Slowest relaxation of exchange of quanta between equally spaced levels

N particles react by
A + C ⇌ 2B, k = 9 forward, 4 back
A + D ⇌ B + C, k = 1 forward, 1 back
B + D ⇌ 2C, k = 4 forward, 9 back
at rates k·nn′/N, or k·n(n − 1)/N for like reactants. Bound the master equation's least nonzero decay rate Δ, over all compositions, as N → ∞.

All bounds are rounded outwards (lower ones down, upper ones up). The percentage width comes from the printed bounds.

Write dp/dt = −Hp/N. Detailed balance holds at A:B:C:D = 2:3:2:3, so H is similar to a sum of positive terms hᵢⱼ, one for each pair of particles. It conserves n(B) + 2n(C) + 3n(D). Two particles: H = [[9,−8], [−9,8]] on AC,BB; H = [[1,−1], [−1,1]] on AD,BC; H = [[4,−18], [−4,18]] on BD,CC; and H = 0 on any other pair. So a pair term has norm 22.

Upper bounds. The fractions obey a′ = −9ac − ad + 4b² + bc, b′ = 18ac + ad − 8b² − bc − 4bd + 9c², c′ = −9ac + ad + 4b² − bc + 8bd − 18c², d′ = −ad + bc − 4bd + 9c². Near an equilibrium, linear observables are eigenfunctions up to an error of order 1/√N, so each nonzero eigenvalue x of the linearized dynamics is at least Δ. Among the species present, its matrix is minus the Jacobian. For absent species it is instead minus the rate matrix of one such particle in that background, which counts as lost when a reaction leaves two of them. A search for equilibria with low x gave these examples. By composition A:B:C:D,
1:0:0:0 has [[0,0,0,0], [0,0,0,0], [0,0,9,0], [0,0,0,1]], x²(x − 1)(x − 9) = 0, so Δ ≤ 1.
0:0:0:1 has [[1,0,0,0], [0,4,0,0], [0,0,0,0], [0,0,0,0]], x²(x − 1)(x − 4) = 0, so Δ ≤ 1.
144:36:4:1 has [[37,−292,1260,144], [−73,584,−2628,0], [35,−292,1476,−432], [1,0,−108,288]]/185, x²(34225x² − 441225x + 662548) = 0, so Δ ≤ 1.736.
2:3:2:3 has [[21,−26,15,2], [−39,62,−69,10], [15,−46,93,−26], [3,10,−39,14]]/10, x²(25x² − 475x + 1488) = 0, so Δ ≤ (95 − √3073)/10 ≤ 3.957.
1:3:4:12 has [[48,−28,6,1], [−84,100,−87,11], [24,−116,156,−25], [12,44,−75,13]]/20, x²(400x² − 6340x + 16881) = 0, so Δ ≤ 3.386.

Lower bounds. H² sums products of pair terms that coincide (≥ 0), share one particle (T) or are disjoint (R ≥ 0). If T + tR ≥ κH for n particles and some fixed t, averaging over the n-subsets of N particles gives T + tR(n − 3)/(N − 3) ≥ κH(N − 2)/(n − 2). For large N the left side is at most H², so Δ ≥ κ/(n − 2). For n = 3, κ is the least generalized eigenvalue away from the zero mode. On the classes of connected states on which H acts:
AAC,ABB: H = [[18,−8], [−18,8]], T = [[162,−72], [−162,72]], κ = 9
AAD,ABC,BBB: H = [[2,−1,0], [−2,10,−24], [0,−9,24]], T = [[2,−10,24], [−20,163,−408], [18,−153,384]], κ² − 17κ + 7 = 0, κ = (17 − 3√29)/2
ABD,ACC,BBC: H = [[5,−18,−2], [−4,36,−8], [−1,−18,10]], T = [[9,−306,118], [−68,810,−224], [59,−504,106]], 6κ² − 107κ − 751 = 0, κ = −5.390
ACD,BBD,BCC: H = [[10,−8,−2], [−9,16,−18], [−1,−8,20]], T = [[19,−56,88], [−63,160,−234], [44,−104,146]], 11κ² − 112κ − 61 = 0, κ = (56 − 9√47)/11
ADD,BCD,CCC: H = [[2,−1,0], [−2,5,−54], [0,−4,54]], T = [[2,−5,54], [−10,153,−1998], [8,−148,1944]], κ² − 37κ + 32 = 0, κ = (37 − √1241)/2
BDD,CCD: H = [[8,−18], [−8,18]], T = [[32,−72], [−32,72]], κ = 4
That proves nothing.
For n = 4, t = 1, κ is the least generalized eigenvalue away from the zero mode. On the worst classes of connected states on which H acts:
AAAD,AABC,ABBB: H = [[3,−1,0], [−3,19,−24], [0,−18,24]], T + R = [[6,−20,24], [−60,488,−624], [54,−468,600]], κ² − 27κ + 32 = 0, κ = (27 − √601)/2
AABD,AACC,ABBC,BBBB: H = [[6,−18,−2,0], [−4,54,−8,0], [−2,−36,19,−48], [0,0,−9,48]], T + R = [[20,−612,98,96], [−136,2268,−440,384], [98,−1980,792,−2400], [18,324,−450,1920]], 7κ³ − 552κ² + 9198κ + 50684 = 0, κ = −4.326
AACD,ABBD,ABCC,BBBC: H = [[20,−8,−2,0], [−18,17,−18,−3], [−2,−8,38,−24], [0,−1,−18,27]], T + R = [[238,−144,32,72], [−324,266,−504,306], [32,−224,1318,−1128], [54,102,−846,750]], 109κ³ − 5709κ² + 58827κ + 15262 = 0, κ = −0.2532
AADD,ABCD,ACCC,BBBD,BBCC: H = [[4,−1,0,0,0], [−4,15,−54,−24,−4], [0,−4,81,0,−8], [0,−9,0,36,−18], [0,−1,−27,−12,30]], T + R = [[12,−17,54,24,4], [−68,420,−3888,−768,692], [16,−288,5346,192,−736], [36,−288,972,1056,−756], [4,173,−2484,−504,796]], 48κ⁴ − 5209κ³ + 149095κ² − 1199258κ + 1705920 = 0, κ = 1.801
ABDD,ACCD,BBCD,BCCC: H = [[10,−18,−2,0], [−8,37,−8,−3], [−2,−18,18,−54], [0,−1,−8,57]], T + R = [[68,−414,92,162], [−184,956,−264,156], [92,−594,588,−2808], [24,52,−416,2490]], 119κ³ − 8139κ² + 117222κ + 325712 = 0, κ = −2.374
ACDD,BBDD,BCCD,CCCC: H = [[11,−8,−2,0], [−9,24,−18,0], [−2,−16,24,−108], [0,0,−4,108]], T + R = [[40,−112,78,216], [−126,448,−450,1944], [78,−400,812,−11880], [8,64,−440,9720]], 6κ³ − 661κ² + 10529κ − 8038 = 0, κ = 0.8037
ADDD,BCDD,CCCD: H = [[3,−1,0], [−3,9,−54], [0,−8,54]], T + R = [[6,−10,54], [−30,338,−2214], [24,−328,2160]], κ² − 42κ + 72 = 0, κ = 21 − 3√41
BDDD,CCDD: H = [[12,−18], [−12,18]], T + R = [[96,−144], [−96,144]], κ = 8
That proves nothing.

Lower bounds on Δ as n grows. Knabe's version uses only the n-particle gap ε and the pair term's norm, and the other columns are κ/(n − 2):
n | largest matrix | gap ε of H ≥ | Knabe (ε − 22)/(n − 2) | t = 0 | t = 1 | t = 100 | seconds
3 | 3 | 2.702 | none | fails (≈ −5.4) | fails (≈ −5.4) | fails (≈ −5.4) | 0.02
4 | 5 | 3.532 | none | fails (≈ −2.5) | fails (≈ −2.2) | fails (≈ −1.3) | 0.02
5 | 6 | 4.42 | none | fails (≈ −1.4) | fails (≈ −0.95) | fails (≈ −0.16) | 0.03
7 | 10 | 6.282 | none | fails (≈ −0.29) | 0.0386 | 0.560 | 0.1
10 | 18 | 9.17 | none | 0.325 | 0.553 | 0.857 | 0.2
15 | 36 | 14.07 | none | 0.688 | 0.827 | 0.919 | 0.4
25 | 91 | 24 | 2/23 | 0.880 | 0.953 | 0.953 | 3

So 0.953 ≤ Δ ≤ 1, a width of 4.7% of the upper bound. A worst state (uncertified) at n = 25, t = 100 has mean composition 96:<1:≈0:4%, against 100:0:0:0% for the nearest tied best equilibrium above.